A donor with 43 nuclei, in a field

An electron spin 1/2 has H = 100 Sᶻ + Σ A S·I (model values, MHz) with 1 × ⁷⁵As (I = 3/2, A = 30), 6 × ²⁹Si (I = 1/2, A = 10), 12 × ²⁹Si (I = 1/2, A = 6) and 24 × ²⁹Si (I = 1/2, A = 1). Bound the lowest energy E at M = Sᶻ + Σ Iᶻ = −14, 0 and 16.

Bounds are rounded outwards (lower ones down, upper ones up), and the pieces' minima and the coefficients in Hψ/ψ are rounded down. Gains and percentages come from the printed bounds.

A star of bonds has no sign problem, so by Perron–Frobenius each group's total spin K is maximal in the lowest state, K = (3/2, 3, 6, 12). Give each a piece A S·K + βSᶻ − μm, with m = Sᶻ + Kᶻ. These sum to H − μM if Σβ = 100 + 3μ, and then E ≥ μM + the sum of their minima. Their lower Breit–Rabi levels are −A/4 − μm − ½√(A²(K+½)² + 2Aβm + β²), or AK/2 ± β/2 − μm in the stretched states m = ±(K+½). With μ = 0, β = (71, 22, 7, 0) gives E ≥ −64.292 − 29.000 − 24.039 − 6.500 = −123.831 at every M.

Barta's bound is E ≥ min Hψ/ψ for any ψ > 0, with the off-diagonal elements made negative. View a group as 2K qubits with n up, and take ψ = Π zⁿ. To the diagonal energy, flip-flops add −Σ|A|z(2K − n)/2 with the electron up, and −Σ|A|n/(2z) with it down.

M = −14. The basis state Sᶻ = −1/2, Kᶻ = (3/2, 3, −6, −12) gives E ≤ −(100 + 30×3/2 + 10×3 − 6×6 − 1×12)/2 = −63.5. With μ = −3 the minima are:
  A = 30, β = 12.9, at m = 1: −7.5 + 3 − ½√(60² + 774 + 12.9²) ≥ −38.192
  A = 10, β = 25.9, at m = −1/2: −2.5 − 1.5 − ½√(35² − 259 + 25.9²) ≥ −24.229
  A = 6, β = 40.8, at m = −7/2: −1.5 − 10.5 − ½√(39² − 1713.6 + 40.8²) ≥ −31.184
  A = 1, β = 11.4, at m = −25/2 (stretched): 6 − 5.7 − 37.5 ≥ −37.200
So E ≥ −38.192 − 24.229 − 31.184 − 37.200 + 42 = −88.805. With z = (1.36, 1.18, 0.481, 0.0572), Hψ/ψ is at least:
  electron up, Σn = 8: −126.103 + 35.4n₁ + 10.9n₂ + 4.443n₃ + 0.528n₄, least at (0, 0, 0, 8): −121.879
  electron down, Σn = 9: 11.5 − 26.03n₁ − 9.238n₂ − 9.238n₃ − 9.242n₄, least at (3, 0, 0, 6): −122.042
So E ≥ −122.042 by Barta. Diagonalizing 280 states certifies [−77.147, −77.146], with ⟨Kᶻ⟩ ≈ (0.88, 0.32, −2.97, −11.91).

M = 0. The basis state Sᶻ = −1/2, Kᶻ = (3/2, 3, 6, −10) gives E ≤ −(100 + 30×3/2 + 10×3 + 6×6 − 1×10)/2 = −100.5. With μ = −0.8 the minima are:
  A = 30, β = 50.6, at m = 1: −7.5 + 0.8 − ½√(60² + 3036 + 50.6²) ≥ −54.649
  A = 10, β = 13, at m = 5/2: −2.5 + 2 − ½√(35² + 650 + 13²) ≥ −23.106
  A = 6, β = 13, at m = 9/2: −1.5 + 3.6 − ½√(39² + 702 + 13²) ≥ −22.355
  A = 1, β = 21, at m = −21/2: −0.25 − 8.4 − ½√(12.5² − 441 + 21²) ≥ −14.900
So E ≥ −54.649 − 23.106 − 22.355 − 14.900 = −115.01. With z = (1.5, 1.5, 1.5, 1.5), Hψ/ψ is at least:
  electron up, Σn = 22: −196 + 37.5n₁ + 12.5n₂ + 7.5n₃ + 1.25n₄, least at (0, 0, 0, 22): −168.5
  electron down, Σn = 23: 11.5 − 25n₁ − 8.334n₂ − 5n₃ − 0.834n₄, least at (3, 6, 12, 2): −175.172
So E ≥ −175.172 by Barta. Diagonalizing 728 states certifies [−105.4960, −105.4959], with ⟨Kᶻ⟩ ≈ (1.47, 2.98, 5.95, −9.92).

M = 16. The basis state Sᶻ = −1/2, Kᶻ = (3/2, 3, 6, 6) gives E ≤ −(100 + 30×3/2 + 10×3 + 6×6 + 1×6)/2 = −108.5. With μ = −0.3 the minima are:
  A = 30, β = 63, at m = 1: −7.5 + 0.3 − ½√(60² + 3780 + 63²) ≥ −60.466
  A = 10, β = 19, at m = 5/2: −2.5 + 0.75 − ½√(35² + 950 + 19²) ≥ −26.930
  A = 6, β = 4.1, at m = 5/2: −1.5 + 0.75 − ½√(39² + 123 + 4.1²) ≥ −21.127
  A = 1, β = 13, at m = 11/2: −0.25 + 1.65 − ½√(12.5² + 143 + 13²) ≥ −9.420
So E ≥ −60.466 − 26.930 − 21.127 − 9.420 − 4.8 = −122.743. With z = (2.45, 3.81, 7.02, 47.1), Hψ/ψ is at least:
  electron up, Σn = 38: −1053.97 + 51.75n₁ + 24.05n₂ + 24.06n₃ + 24.05n₄, least at (0, 6, 8, 24): −139.99
  electron down, Σn = 39: 11.5 − 21.123n₁ − 6.313n₂ − 3.428n₃ − 0.511n₄, least at (3, 6, 12, 18): −140.081
So E ≥ −140.081 by Barta. Diagonalizing 173 states certifies [−113.2551, −113.2550], with ⟨Kᶻ⟩ ≈ (1.48, 2.98, 5.95, 6.08).

Each bound's distance from the upper end of E's enclosure, relative to that end's gain below the basis state. The last two bounds optimize a log ψ that is quadratic in the n's:
M | gain | pieces | Barta | quadratic, lower | quadratic, upper
−14 | 13.646 | 85% | 329% | −79.16 (15%) | −77.085 (0.45%)
0 | 4.9959 | 190% | 1395% | −108.96 (69%) | −105.4875 (0.17%)
16 | 4.755 | 200% | 564% | −115.10 (39%) | −113.2479 (0.15%)